An electron and a repulsive charge in a spherical cavity: Temple and Lehmann bounds

In effective atomic units, H = −½∇² + 1/r acts in the 3D continuum region r < 6, with ψ = 0 at r = 6. Enclose E, the lowest level with ℓ = 1. Levels are counted within that sector.

Bounds, including intermediate ones, are rounded outwards (lower ones down, upper ones up). Gaps and percentages come from the printed numbers.

If E < ρ ≤ E₂, the second level, then (H − E)(H − ρ) ≥ 0. That gives Temple's E ≥ ⟨H⟩ − variance/(ρ − ⟨H⟩) whenever ⟨H⟩ < ρ. Since 1/r ≥ 1/6, and the second level without it is at least 0.8288, E₂ ≥ 0.9954. Rounding down, take ρ = 0.99.

Put r = 6x and write the radial function as r f(x). On 0 < x < 1,
  Hf = [−x f″ − 4f′ + 12f]/(72x).
The measure is x⁴ dx, and f needs f(1) = 0. The first three basis functions are
  f₁ = 1 − x,  Hf₁ = (2/9)/x − 1/6
  f₂ = x − x²,  Hf₂ = −(1/18)/x + 11/36 − (1/6)x
  f₃ = x² − x³,  Hf₃ = −5/36 + (5/12)x − (1/6)x²
i, j | ⟨fᵢ, fⱼ⟩ | ⟨fᵢ, Hfⱼ⟩ | ⟨Hfᵢ, Hfⱼ⟩
1, 1 | 1/105 | 1/180 | 17/4860
1, 2 | 1/168 | 13/3780 | 43/19440
2, 2 | 1/252 | 37/15120 | 13/6804
1, 3 | 1/252 | 1/432 | 5/3024
2, 3 | 1/360 | 11/6048 | 31/18144
3, 3 | 1/495 | 11/7560 | 31/18144

Alone, f₁ has ⟨H⟩ = 7/12 ≈ 0.5833 and variance 0.02701. Subtracting 0.02701/0.4067 ≈ 0.0664 gives E ≥ 0.5169.
The 2×2 secular equation 135ε² − 252ε + 101 = 0 has roots 0.58268 and 1.2840 (rounded up), so E ≤ 0.58268. Lehmann's vector, which maximizes the Temple bound, is near
  f = 2f₁ − f₂ = 2 − 3x + x²,
  Hf = (1/2)/x − 23/36 + (1/6)x,
with ⟨H⟩ = 55/92 ≈ 0.59783 and variance 0.02908. Subtracting 0.02908/0.3922 ≈ 0.07415 gives E ≥ 0.5236.
The 3×3 secular equation 144ε³ − 612ε² + 745ε − 253 = 0 has roots 0.57280, 1.2791 and 2.3982 (rounded up), so E ≤ 0.57280. Lehmann's vector is near
  f = f₁ + 10f₂ − 8f₃ = 1 + 9x − 18x² + 8x³,
  Hf = −(1/3)/x + 4 − 5x + (4/3)x²,
with ⟨H⟩ = 583/1017 ≈ 0.57325 and variance 6.700e-4. Subtracting 6.700e-4/0.4168 ≈ 0.00161 gives E ≥ 0.57164.

More polynomials close the gap, which is given relative to Δ = E₂ − E ≈ 0.633:
functions | Ritz upper | Temple with Ritz's vector | Lehmann lower | gap/Δ | seconds
1 | 0.584 | 0.516 | 0.516 | 0.11 | 0.001
2 | 0.583 | 0.508 | 0.526 | 0.090 | 0.002
3 | 0.5728 | 0.5711 | 0.5717 | 0.0017 | 0.004
4 | 0.57268 | 0.57124 | 0.57201 | 0.0011 | 0.003
6 | 0.5726139 | 0.5726086 | 0.5726116 | 3.6e-6 | 0.006
8 | 0.5726137978 | 0.5726137918 | 0.5726137955 | 3.6e-9 | 0.008

The lower bound that each floor gives, with three functions (the last is min Hψ/ψ for a polynomial with one node):
floor | ρ | Lehmann
potential's minimum | 0.9954 | 0.57177
local energy | 1.205 | 0.57229
At ρ = 0.99, raising the lower bound from 0.5717 to 0.5726137955 closes 83% of the 3-function gap.

Local-energy bounds on the lowest level at four values of ℓ:
ℓ | lower | upper
0 | 0.47893 | 0.47894
1 | 0.57261 | 0.57262
2 | 0.72700 | 0.72701
3 | 0.92750 | 0.92751
So E lies above the lowest level of ℓ = 0, and below every level of ℓ = 2 and 3.